Rydberg blockade on a rectified triangular prism, at detuning Δ = 1

Among 9 atoms, the blockaded pairs are the path 1–2–…–9, 1–3, 1–5, 1–6, 2–6, 2–7, 3–8, 4–8, 4–9, 5–9, 7–9. No such pair may be doubly excited. In units of half the Rabi frequency, H = −Σ σˣᵢ − Δk on the allowed configurations, where k counts excited atoms and Δ = 1. Bound the lowest energy E₀.

Bounds, including those on Hψ/ψ, ⟨k⟩ and the cliques' levels, are rounded outwards (lower ones down, upper ones up). Widths come from the printed bounds.

Keeping the blockade only inside the cliques {1,3}, {2,6,7}, {4,5,9}, {8} enlarges the space, which can only lower the energy. Each clique is then a superatom whose drive grows as √size, with lowest level −(1 + √(1 + 4×3))/2 > −2.303, −(1 + √(1 + 4×2))/2 = −2 and −(1 + √(1 + 4×1))/2 > −1.619, so E₀ ≥ −2×2.303 − 2 − 1.619 = −8.225.

Off-diagonal elements are ≤ 0, so E₀ ≥ min Hψ/ψ for any ψ > 0 (Barta). The N(k) configurations with k excitations leave at most F(k) atoms free to be excited. Take ψ = 0.77ᵏ. Then Hψ/ψ (last column) is lowest for an excited set that leaves the most free:
k | N | such a set | its free atoms | F | −k/0.77 − k − 0.77F ≥
0 | 1 | {} | {1…9} | 9 | −6.93
1 | 9 | {1} | {4,7,8,9} | 4 | −5.38
2 | 18 | {1,4} | {7} | 1 | −5.37
3 | 4 | {1,4,7} | {} | 0 | −6.9
So this ψ gives E₀ ≥ −6.93. From above, ψ = 0.7ᵏ weights the rows by N×0.49ᵏ ≈ 1, 4.41, 4.32, 0.471. The unrounded weights give ⟨k⟩ ≥ 1.417, so E₀ ≤ −(1 + 2/0.7)⟨k⟩ ≤ −5.46.

Now let ψ be any function of k. Barta gives E₀ ≥ −5.69 if every ratio r(k) = ψ(k+1)/ψ(k) has F(k)r(k) ≤ 5.69 − k − k/r(k−1). Rounding each down:
  r(0) = 5.69/9 → 0.6322
  r(1) = (5.69 − 1 − 1/0.6322)/4 → 0.777
  r(2) = (5.69 − 2 − 2/0.777)/1 → 1.1159
and finally 5.69 − 3 − 3/1.1159 ≈ 0.0016 ≥ 0. This is a tridiagonal eigenproblem with squared off-diagonals (k+1)F(k) = 9, 8, 3. Rayleigh's upper bound replaces F(k) by its mean (k+1)N(k+1)/N(k), giving 9, 2²×18/9 ≈ 8.00, 3²×4/18 ≈ 2.00.

Barta's and Rayleigh's bounds, each optimized separately, with parameters counted after symmetry and widths relative to the 2.5823 that driving provably gains below −3:
  ψ(k), from the two tridiagonal eigenvalues (3 parameters): [−5.6897, −5.5366], 5.9%
  a factor per excited atom (2 parameters): [−6.9084, −5.4978], 55%
  × a function of k (4 parameters): [−5.6897, −5.5591], 5.1%
  × a factor per free atom (6 parameters): [−5.6146, −5.5813], 1.3%
  × second-neighbour pair factors (7 parameters): [−5.6034, −5.5819], 0.83%
  eigenvector (all 32 configurations): [−5.5824, −5.5823]

Elsewhere ψ(k) gives [−1.81, −1.80] at Δ = −4, [−4.31, −4.24] at Δ = 0, [−7.64, −7.37] at Δ = 2 and [−60.16, −60.10] at Δ = 20. For large Δ the ends approach −3Δ − 3/Δ and −3Δ − 2.00/Δ.